The curvature of the energy in N for atoms coupled to cavities on the complete bipartite graph of 3 + 4 sites

The bonds ⟨ij⟩ are 1–4, 1–5, 1–6, 1–7, 2–4, 2–5, 2–6, 2–7, 3–4, 3–5, 3–6, 3–7. N bosonic excitations hop by −Σ t(bᵢ†bⱼ + bⱼ†bᵢ). On sites 4, 5, 6 and 7 a two-level atom holds at most one, at energy δ, and elsewhere a cavity holds any number, at energy 0. With E(N) the lowest eigenvalue, is G = E(N + 1) + E(N − 1) − 2E(N) positive?
  (a) N = 2; t = 1; δ = 0
  (b) N = 2; t = 3; δ = 2

Bounds are rounded outwards (lower ones down, upper ones up). Percentages come from the rounded numbers as printed.

(a) Take N = 1. Use the symmetric wavefunction ψ of the N positions, labelled by the sites' occupations. A hop from a site with n bosons then carries a factor n. No off-diagonal element is positive, so by Perron–Frobenius some ground state is nonnegative and has every symmetry. Up to the site permutations (4 5 6 7), (1 2), (1 3) and (4 5), the amplitudes (with their weights) are ψ₁ on 1000000 (3), ψ₂ on 0001000 (4). The weight w counts the configurations that share an amplitude, times N!/Π nᵢ!. H is symmetric for the squared norm Σ wψ², and ⟨H⟩ = Σ wψ(Hψ)/Σ wψ². On the amplitudes, H acts as
  (Hψ)₁ = −4ψ₂
  (Hψ)₂ = −3ψ₁
For any positive ψ, the lowest level is a weighted average of the entry-by-entry ratios Hψ/ψ, as the overlap of ψ with that nonnegative ground state shows. So the least ratio is a lower bound (Barta), while ⟨H⟩ is an upper bound. ψ = (15, 13) gives Hψ = (−52, −45), with ratios of about −3.47, −3.46. The least gives E(1) ≥ −52/15 ≥ −3.4667, and ⟨H⟩ = (−2340 − 2340)/(675 + 676) = −4680/1351 ≤ −3.4641.

Take N = 2. The amplitudes (with their weights) are ψ₁ on 2000000 (3), ψ₂ on 1100000 (6), ψ₃ on 1001000 (24), ψ₄ on 0001100 (12). Now
  (Hψ)₁ = −8ψ₃
  (Hψ)₂ = −8ψ₃
  (Hψ)₃ = −ψ₁ − 2ψ₂ − 3ψ₄
  (Hψ)₄ = −6ψ₃
ψ = (16, 16, 13, 12) gives Hψ = (−104, −104, −84, −78), with ratios of about −6.5, −6.5, −6.46, −6.5. The least gives E(2) ≥ −13/2 = −6.5, and ⟨H⟩ = (−4992 − 9984 − 26208 − 11232)/(768 + 1536 + 4056 + 1728) = −2184/337 ≤ −6.4807.

Take N = 3. The amplitudes (with their weights) are ψ₁ on 3000000 (3), ψ₂ on 2100000 (18), ψ₃ on 2001000 (36), ψ₄ on 1110000 (6), ψ₅ on 1101000 (72), ψ₆ on 1001100 (108), ψ₇ on 0001110 (24). Now
  (Hψ)₁ = −12ψ₃
  (Hψ)₂ = −4ψ₃ − 8ψ₅
  (Hψ)₃ = −ψ₁ − 2ψ₂ − 6ψ₆
  (Hψ)₄ = −12ψ₅
  (Hψ)₅ = −2ψ₂ − ψ₄ − 6ψ₆
  (Hψ)₆ = −2ψ₃ − 4ψ₅ − 2ψ₇
  (Hψ)₇ = −9ψ₆
ψ = (37, 37, 28, 37, 28, 24, 24) gives Hψ = (−336, −336, −255, −336, −255, −216, −216), with ratios of about −9.08, −9.08, −9.11, −9.08, −9.11, −9, −9. The least gives E(3) ≥ −255/28 ≥ −9.1072, and ⟨H⟩ = (−37296 − 223776 − 257040 − 74592 − 514080 − 559872 − 124416)/(4107 + 24642 + 28224 + 8214 + 56448 + 62208 + 13824) ≤ −9.0610.

Hence G ≥ −9.1072 − 3.4667 − 2·(−6.4807) = 0.3875 and G ≤ −9.061 − 3.4641 − 2·(−6.5) = 0.4749, a range of 20% of the uncertified numerical value 0.436. So G > 0, and at any chemical potential μ strictly between −3.014 and −2.6265, E − μN is lower at N = 2 than at 1 or 3.

(b) Take N = 1. Up to the site permutations (4 5 6 7), (1 2), (1 3) and (4 5), the amplitudes (with their weights) are ψ₁ on 1000000 (3), ψ₂ on 0001000 (4). Now
  (Hψ)₁ = −12ψ₂
  (Hψ)₂ = −9ψ₁ + 2ψ₂
ψ = (14, 11) gives Hψ = (−132, −104), with ratios of about −9.43, −9.45. The least gives E(1) ≥ −104/11 ≥ −9.4546, and ⟨H⟩ = (−5544 − 4576)/(588 + 484) = −1265/134 ≤ −9.4402.

Take N = 2. The amplitudes (with their weights) are ψ₁ on 2000000 (3), ψ₂ on 1100000 (6), ψ₃ on 1001000 (24), ψ₄ on 0001100 (12). Now
  (Hψ)₁ = −24ψ₃
  (Hψ)₂ = −24ψ₃
  (Hψ)₃ = −3ψ₁ − 6ψ₂ + 2ψ₃ − 9ψ₄
  (Hψ)₄ = −18ψ₃ + 4ψ₄
ψ = (27, 27, 20, 17) gives Hψ = (−480, −480, −356, −292), with ratios of about −17.78, −17.78, −17.8, −17.18. The least gives E(2) ≥ −89/5 = −17.8, and ⟨H⟩ = (−38880 − 77760 − 170880 − 59568)/(2187 + 4374 + 9600 + 3468) ≤ −17.6824.

Take N = 3. The amplitudes (with their weights) are ψ₁ on 3000000 (3), ψ₂ on 2100000 (18), ψ₃ on 2001000 (36), ψ₄ on 1110000 (6), ψ₅ on 1101000 (72), ψ₆ on 1001100 (108), ψ₇ on 0001110 (24). Now
  (Hψ)₁ = −36ψ₃
  (Hψ)₂ = −12ψ₃ − 24ψ₅
  (Hψ)₃ = −3ψ₁ − 6ψ₂ + 2ψ₃ − 18ψ₆
  (Hψ)₄ = −36ψ₅
  (Hψ)₅ = −6ψ₂ − 3ψ₄ + 2ψ₅ − 18ψ₆
  (Hψ)₆ = −6ψ₃ − 12ψ₅ + 4ψ₆ − 6ψ₇
  (Hψ)₇ = −27ψ₆ + 6ψ₇
ψ = (19, 19, 13, 19, 13, 10, 9) gives Hψ = (−468, −468, −325, −468, −325, −248, −216), with ratios of about −24.63, −24.63, −25, −24.63, −25, −24.8, −24. The least gives E(3) ≥ −25, and ⟨H⟩ = (−26676 − 160056 − 152100 − 53352 − 304200 − 267840 − 46656)/(1083 + 6498 + 6084 + 2166 + 12168 + 10800 + 1944) ≤ −24.8111.

Hence G ≥ −25 − 9.4546 − 2·(−17.6824) = 0.9102 and G ≤ −24.8111 − 9.4402 − 2·(−17.8) = 1.3487, a range of 39% of the numerical value 1.116. So G > 0, and at any chemical potential μ strictly between −8.2278 and −7.3176, E − μN is lower at N = 2 than at 1 or 3.